An atom without the Pauli principle: 14 bosons around a charge 14

In atomic units and in the continuum, 14 bosons of unit mass around a fixed charge 14 have H = Σ (pᵢ²/2 − 14/rᵢ) + Σ 1/rᵢⱼ, with 91 pairs. Bound the lowest energy E.

Final and intermediate bounds are rounded outwards (lower ones down, upper ones up). Gaps and percentages come from the printed numbers.

1. No repulsion. All 14 can be in 1s, so E ≥ −14·14²/2 = −1372.

2. Pair projections. Let Pᵢ project particle i on e^(−14r), outside which its energy is at least −49/2. Two particles in e^(−14r) have ⟨r₁₂⟩ = 5/32, so by Cauchy–Schwarz 1/rᵢⱼ ≥ 6.4PᵢPⱼ. With n = Σ Pᵢ,
H ≥ −343 − 147n/2 + 3.2n(n − 1).
Raising n lowers this while n < 735/64, so the worst n is 12: E ≥ −343 − 882 + 422.4 ≥ −803.

3. Onsager's inequality with a fitted potential. The kernel (1 − e^(−μr))/r < 1/r is positive definite, and completing its square about a potential u(r)/r with u(0) = 0 gives Σ 1/rᵢⱼ ≥ Σ u(rᵢ)/rᵢ − ½∫(u′² + u″²/μ²)dr − 7μ. Choose a positive orbital φ with the cusp 14, and read off the Φ = u/r that makes it the ground state of p²/2 − 14/r + Φ. The rows are at and near φ's optimized power.
For φ = y·e^(−8.3r) with y = 1/(1 + 5.7r), the level is −34.445 and Φ = 79.8y + 32.49y². Then u′ = 47.31y² + 64.98y³, u″ = −5.7(94.62y³ + 194.94y⁴) and dr = −dy/(5.7y²), so
∫u′² = (47.31²/3 + 47.31·32.49 + 0.8·32.49²)/5.7 ≤ 548.8, ∫u″² = 5.7·(0.8·47.31² + 4·47.31·32.49 + 36·32.49²/7) ≤ 76200,
and μ = 22 gives E ≥ −14·34.445 − 548.8/2 − 76200/(2·22²) − 154 ≥ −990.
For φ = y²·e^(−6r) with y = 1/(1 + 4r), the level is −18 and Φ = 80y + 48y². Then u′ = 32y² + 96y³, u″ = −4(64y³ + 288y⁴) and dr = −dy/(4y²), so
∫u′² = (32²/3 + 32·48 + 0.8·48²)/4 ≤ 930.2, ∫u″² = 4·(0.8·32² + 4·32·48 + 36·48²/7) ≤ 75250,
and μ = 22 gives E ≥ −14·18 − 930.2/2 − 75250/(2·22²) − 154 ≥ −949.

4. A trial state. All 14 in e^(−ζr), where ⟨1/r₁₂⟩ = 5ζ/8, have ⟨H⟩ = 7ζ² − 196ζ + 455ζ/8. At ζ = 159/16, E ≤ −14·(159/16)²/2 ≤ −691.

Result: −803 ≤ E ≤ −691. Relative to the trial energy's rise above step 1, 681, the gaps are 16.4% (pair projections) and 37.9% (Onsager, fitted orbital). The best product state has −709 (uncertified), 94 above the lower bound and 18 below the upper. For the power 2, the terms in μ come to about 232, or 89.9% of that bound's gap of 258.

Second case. 14 bosons of unit mass around a fixed charge 18 have H = Σ (pᵢ²/2 − 18/rᵢ) + Σ 1/rᵢⱼ, with 91 pairs.

1. No repulsion. All 14 can be in 1s, so E ≥ −14·18²/2 = −2268.

2. Pair projections. Let Pᵢ project particle i on e^(−18r), outside which its energy is at least −81/2. Two particles in e^(−18r) have ⟨r₁₂⟩ = 35/288, so by Cauchy–Schwarz 1/rᵢⱼ ≥ (288/35)PᵢPⱼ. With n = Σ Pᵢ,
H ≥ −567 − 243n/2 + (144/35)n(n − 1).
Raising n lowers this while n < 945/64, so the worst n is 14: E ≥ −567 − 1701 + 748.8 ≥ −1520.

3. Onsager's inequality with a fitted potential. The kernel (1 − e^(−μr))/r < 1/r is positive definite, and completing its square about a potential u(r)/r with u(0) = 0 gives Σ 1/rᵢⱼ ≥ Σ u(rᵢ)/rᵢ − ½∫(u′² + u″²/μ²)dr − 7μ.
For φ = y^0.7·e^(−12.4r) with y = 1/(1 + 8r), the level is −76.88 and Φ = 114.24y + 38.08y². Then u′ = 76.16y² + 76.16y³, u″ = −8(152.32y³ + 228.48y⁴) and dr = −dy/(8y²), so
∫u′² = (76.16²/3 + 76.16·38.08 + 0.8·38.08²)/8 ≤ 749.3, ∫u″² = 8·(0.8·76.16² + 4·76.16·38.08 + 36·38.08²/7) ≤ 189600,
and μ = 30 gives E ≥ −14·76.88 − 749.3/2 − 189600/(2·30²) − 210 ≥ −1767.
For φ = y^1.3·e^(−10.72r) with y = 1/(1 + 5.6r), the level is −57.4592 and Φ = 118.8096y + 46.8832y². Then u′ = 71.9264y² + 93.7664y³, u″ = −5.6(143.8528y³ + 281.2992y⁴) and dr = −dy/(5.6y²), so
∫u′² = (71.9264²/3 + 71.9264·46.8832 + 0.8·46.8832²)/5.6 ≤ 1225, ∫u″² = 5.6·(0.8·71.9264² + 4·71.9264·46.8832 + 36·46.8832²/7) ≤ 162100,
and μ = 30 gives E ≥ −14·57.4592 − 1225/2 − 162100/(2·30²) − 210 ≥ −1717.
For φ = y³·e^(−6r) with y = 1/(1 + 4r), the level is −18 and Φ = 120y + 96y². Then u′ = 24y² + 192y³, u″ = −4(48y³ + 576y⁴) and dr = −dy/(4y²), so
∫u′² = (24²/3 + 24·96 + 0.8·96²)/4 ≤ 2468, ∫u″² = 4·(0.8·24² + 4·24·96 + 36·96²/7) ≤ 228300,
and μ = 30 gives E ≥ −14·18 − 2468/2 − 228300/(2·30²) − 210 ≥ −1823.

4. A trial state. All 14 in e^(−ζr), where ⟨1/r₁₂⟩ = 5ζ/8, have ⟨H⟩ = 7ζ² − 252ζ + 455ζ/8. At ζ = 223/16, E ≤ −14·(223/16)²/2 ≤ −1359.

Result: −1520 ≤ E ≤ −1359. Relative to the trial energy's rise above step 1, 909, the gaps are 17.7% (pair projections) and 39.4% (Onsager, fitted orbital). The best product state has −1377 (uncertified). For the power 1.3, the terms in μ come to about 300, or 83.8% of that bound's gap of 358.

Third case. 14 bosons of unit mass around a fixed charge 21 have H = Σ (pᵢ²/2 − 21/rᵢ) + Σ 1/rᵢⱼ, with 91 pairs.

1. No repulsion. All 14 can be in 1s, so E ≥ −14·21²/2 = −3087.

2. Pair projections. Let Pᵢ project particle i on e^(−21r), outside which its energy is at least −441/8. Two particles in e^(−21r) have ⟨r₁₂⟩ = 5/48, so by Cauchy–Schwarz 1/rᵢⱼ ≥ 9.6PᵢPⱼ. With n = Σ Pᵢ,
H ≥ −3087/4 − 1323n/8 + 4.8n(n − 1).
Raising n lowers this while n < 2205/128, so the worst n is 14: E ≥ −3087/4 − 9261/4 + 873.6 ≥ −2214.

3. Onsager's inequality with a fitted potential. The kernel (1 − e^(−μr))/r < 1/r is positive definite, and completing its square about a potential u(r)/r with u(0) = 0 gives Σ 1/rᵢⱼ ≥ Σ u(rᵢ)/rᵢ − ½∫(u′² + u″²/μ²)dr − 7μ.
For φ = y^0.5·e^(−16r) with y = 1/(1 + 10r), the level is −128 and Φ = 130y + 37.5y². Then u′ = 92.5y² + 75y³, u″ = −10(185y³ + 225y⁴) and dr = −dy/(10y²), so
∫u′² = (92.5²/3 + 92.5·37.5 + 0.8·37.5²)/10 ≤ 744.6, ∫u″² = 10·(0.8·92.5² + 4·92.5·37.5 + 36·37.5²/7) ≤ 279600,
and μ = 34 gives E ≥ −14·128 − 744.6/2 − 279600/(2·34²) − 238 ≥ −2524.
For φ = y·e^(−14r) with y = 1/(1 + 7r), the level is −98 and Φ = 147y + 49y². Then u′ = 98y² + 98y³, u″ = −7(196y³ + 294y⁴) and dr = −dy/(7y²), so
∫u′² = (98²/3 + 98·49 + 0.8·49²)/7 ≤ 1418, ∫u″² = 7·(0.8·98² + 4·98·49 + 36·49²/7) ≤ 274700,
and μ = 34 gives E ≥ −14·98 − 1418/2 − 274700/(2·34²) − 238 ≥ −2438.
For φ = y²·e^(−11.8r) with y = 1/(1 + 4.6r), the level is −69.62 and Φ = 150.88y + 63.48y². Then u′ = 87.4y² + 126.96y³, u″ = −4.6(174.8y³ + 380.88y⁴) and dr = −dy/(4.6y²), so
∫u′² = (87.4²/3 + 87.4·63.48 + 0.8·63.48²)/4.6 ≤ 2461, ∫u″² = 4.6·(0.8·87.4² + 4·87.4·63.48 + 36·63.48²/7) ≤ 225600,
and μ = 30 gives E ≥ −14·69.62 − 2461/2 − 225600/(2·30²) − 210 ≥ −2541.

4. A trial state. All 14 in e^(−ζr), where ⟨1/r₁₂⟩ = 5ζ/8, have ⟨H⟩ = 7ζ² − 294ζ + 455ζ/8. At ζ = 271/16, E ≤ −14·(271/16)²/2 ≤ −2008.

Result: −2214 ≤ E ≤ −2008. Relative to the trial energy's rise above step 1, 1079, the gaps are 19.1% (pair projections) and 39.9% (Onsager, fitted orbital). The best product state has −2025 (uncertified). For the power 1, the terms in μ come to about 357, or 83.0% of that bound's gap of 430.